Delsarte–Yudin bounds for 50 particles on the sphere S⁴ with the softened repulsion 1/(r² + 1)^(3/2)

N = 50 classical particles lie on the unit sphere in ℝ⁵, and r is the chord between two. The energy E sums 1/(r² + 1)^(3/2) over all 1225 pairs, and E₀ is its minimum.

Bounds are rounded outwards (lower ones down, upper ones up). Gaps come from the printed bounds.

With t = x·y = 1 − r²/2, a pair has f(t) = 1/(3 − 2t)^(3/2). The zonal polynomials of S⁴ are P₁ = t, P₂ = (5t² − 1)/4, P₃ = (7t³ − 3t)/4, P₄ = (21t⁴ − 14t² + 1)/8, P₅ = (33t⁵ − 30t³ + 5t)/8, P₆ = (429t⁶ − 495t⁴ + 135t² − 5)/64, … By the addition theorem, each structure factor S_k = 1 + (1/25) Σ_pairs P_k(t) is a sum of squares. For h = Σ c_k P_k,
E = 1250 c₀ − 25 h(1) + Σ_pairs (f − h) + 25 Σ_(k≥1) c_k S_k,
so E₀ ≥ 1250 c₀ − 25 h(1) if h ≤ f and c₁, c₂, … ≥ 0.

Where should h touch f? The uniform moments are ⟨t^j⟩ = 0, 1/5, 0, 3/35, 0, 1/21, … If S₁ to S_m vanished, a particle's 49 partners would have Σ t^j = 50⟨t^j⟩ − 1 = −1, 9, −1, 23/7, −1, 29/21, … up to j = m. Rule m, the Gauss or Radau quadrature for these sums, puts w partners at each root t of a polynomial. As f's derivatives are nonnegative, its Hermite interpolant there is an h ≤ f. Each has c_k ≥ 0, and proves E₀ ≥ 25 Σ w f. The last column is the rule's own 1 + Σ w P_(m+1)(t), which no real configuration can make negative. All entries are calculated from the unrounded t and w.
m | polynomial | t (w) | f(t) | lower bound | S_(m+1)
1 | 49t + 1 | −0.020 (49) | 0.1886 | 231.0 | −11
2 | (t + 1)(6t − 1) | −1 (7.86), 1/6 (41.14) | 0.08944, 0.2296 | 253.7 | −12
3 | 11t² + t − 2 | −0.474 (23.07), 0.383 (25.93) | 0.1275, 0.2996 | 267.74 | −4.1
4 | (t + 1)(7t² − t − 1) | −1 (2.14), −0.313 (26.29), 0.456 (20.56) | 0.08944, 0.1448, 0.3315 | 270.38 | −3.4
5 | 21t³ + 7t² − 7t − 1 | −0.709 (8.67), −0.132 (23.95), 0.508 (16.38) | 0.1077, 0.1695, 0.3577 | 271.323 | 0
The rule for m = 6 is the same. Rule 5 has S₇ = 4.1, S₈ = 2.1, S₉ = −1.4, S₁₀ = 0.68, S₁₁ = 1.4.

For an explicit h of degree 5, round the nodes to −0.7, −0.7, −0.1, −0.1, 0.5, 0.5 (doubled where h is tangent). Calculated unrounded and shown to 6 decimals, f's divided differences are
order 0: 0.108348, 0.108348, 0.174693, 0.174693, 0.353553, 0.353553
order 1: 0.073874, 0.110575, 0.163775, 0.298101, 0.53033
order 2: 0.061168, 0.088666, 0.223877, 0.387049
order 3: 0.04583, 0.112676, 0.271952
order 4: 0.055705, 0.13273
order 5: 0.064188
h = 0.108348 + 0.073874(t + 0.7) + 0.061168(t + 0.7)² + 0.04583(t + 0.7)²(t + 0.1) + 0.055705(t + 0.7)²(t + 0.1)² + 0.064188(t + 0.7)²(t + 0.1)²(t − 0.5)
= 0.192393 + 0.191341t + 0.155519t² + 0.133674t³ + 0.126311t⁴ + 0.064188t⁵
= 0.234324 + 0.263913 P₁ + 0.191781 P₂ + 0.109729 P₃ + 0.048119 P₄ + 0.015561 P₅.
Here f − h = (t + 0.7)²(t + 0.1)²(t − 0.5)² f⁽⁶⁾(ξ)/720 ≥ 0, h(1) = 0.863427 and E₀ ≥ 271.31.

Rule 5 violates S₉ ≥ 0. Linear programs go further, with h ≤ f proved in interval arithmetic.
degree | k > 5 held at S_k ≈ 0 | nearest shells t (w) with w ≥ 0.01, uncertified | lower bound | next S_k ≤ −0.002 (k ≤ 20) | seconds
9 | 9 | −0.443 (7.38), −0.074 (20.27), 0.515 (15.69) | 271.380 | S₁₀ = −0.15 | 0.05
10 | 9, 10 | −0.412 (7.68), −0.068 (19.6), 0.515 (15.66) | 271.380 | – | 0.05

The best of 1000 numerical descents has, numerically, 10 kinds of site, with t from −0.984 to 0.661. Its verified energy gives 271.380 ≤ E₀ ≤ 271.514. Random positions average 289.18, so the correlation energy (the amount that the upper bound saves) is 17.67. Relative to the correlation energy, the gap is 229% at degree 1, 101% at 2, 21% at 3, 6.4% at 4, 1.1% at 5, 0.76% at 9 and 0.76% at 10.

Of the remaining gap of 0.134, Σ (f − h) supplies 69.4% (all shares are uncertified, and from unrounded values). Here the trial's pairs are assigned to the relaxed optimum's nearest shell in t:
r | partners, relaxed | partners, trial | share of gap
0.985 | 15.7 | 15.96 | 47.2%
1.462 | 19.6 | 18.24 | 8.5%
1.681 | 7.68 | 8.4 | 1.7%
1.873 | 6.06 | 6.4 | 12.0%
The S_k supply 30.6%. Forbidding P_k at degree 10 adds the last column to the relative gap. A 0 means zero within the solvers' tolerance.
k | c_k | relaxed S_k | trial S_k | share of gap | loss
1 | 0.264 | 0 | 2.0×10⁻⁷ | under 0.1% | 715%
2 | 0.192 | 0 | 6.7×10⁻⁵ | 0.2% | 196%
3 | 0.110 | 0 | 0.0017 | 3.5% | 79%
4 | 0.0479 | 0 | 0.0099 | 8.9% | 20%
5 | 0.0152 | 0 | 0.021 | 6.1% | 4.6%
6 | 0 | 0.43 | 0.92 | 0% | 0
7 | 0 | 3.3 | 2.7 | 0% | 0
8 | 0 | 1.8 | 1.5 | 0% | 0
9 | 0.00196 | 0 | 0.27 | 9.8% | 0.32%
10 | 0.000210 | 0 | 0.52 | 2.1% | 0.0023%

No slack term can exceed the gap, so a ground state has S₁ ≤ 0.134/(25c₁) ≤ 0.021, or |Σx| ≤ 1.1.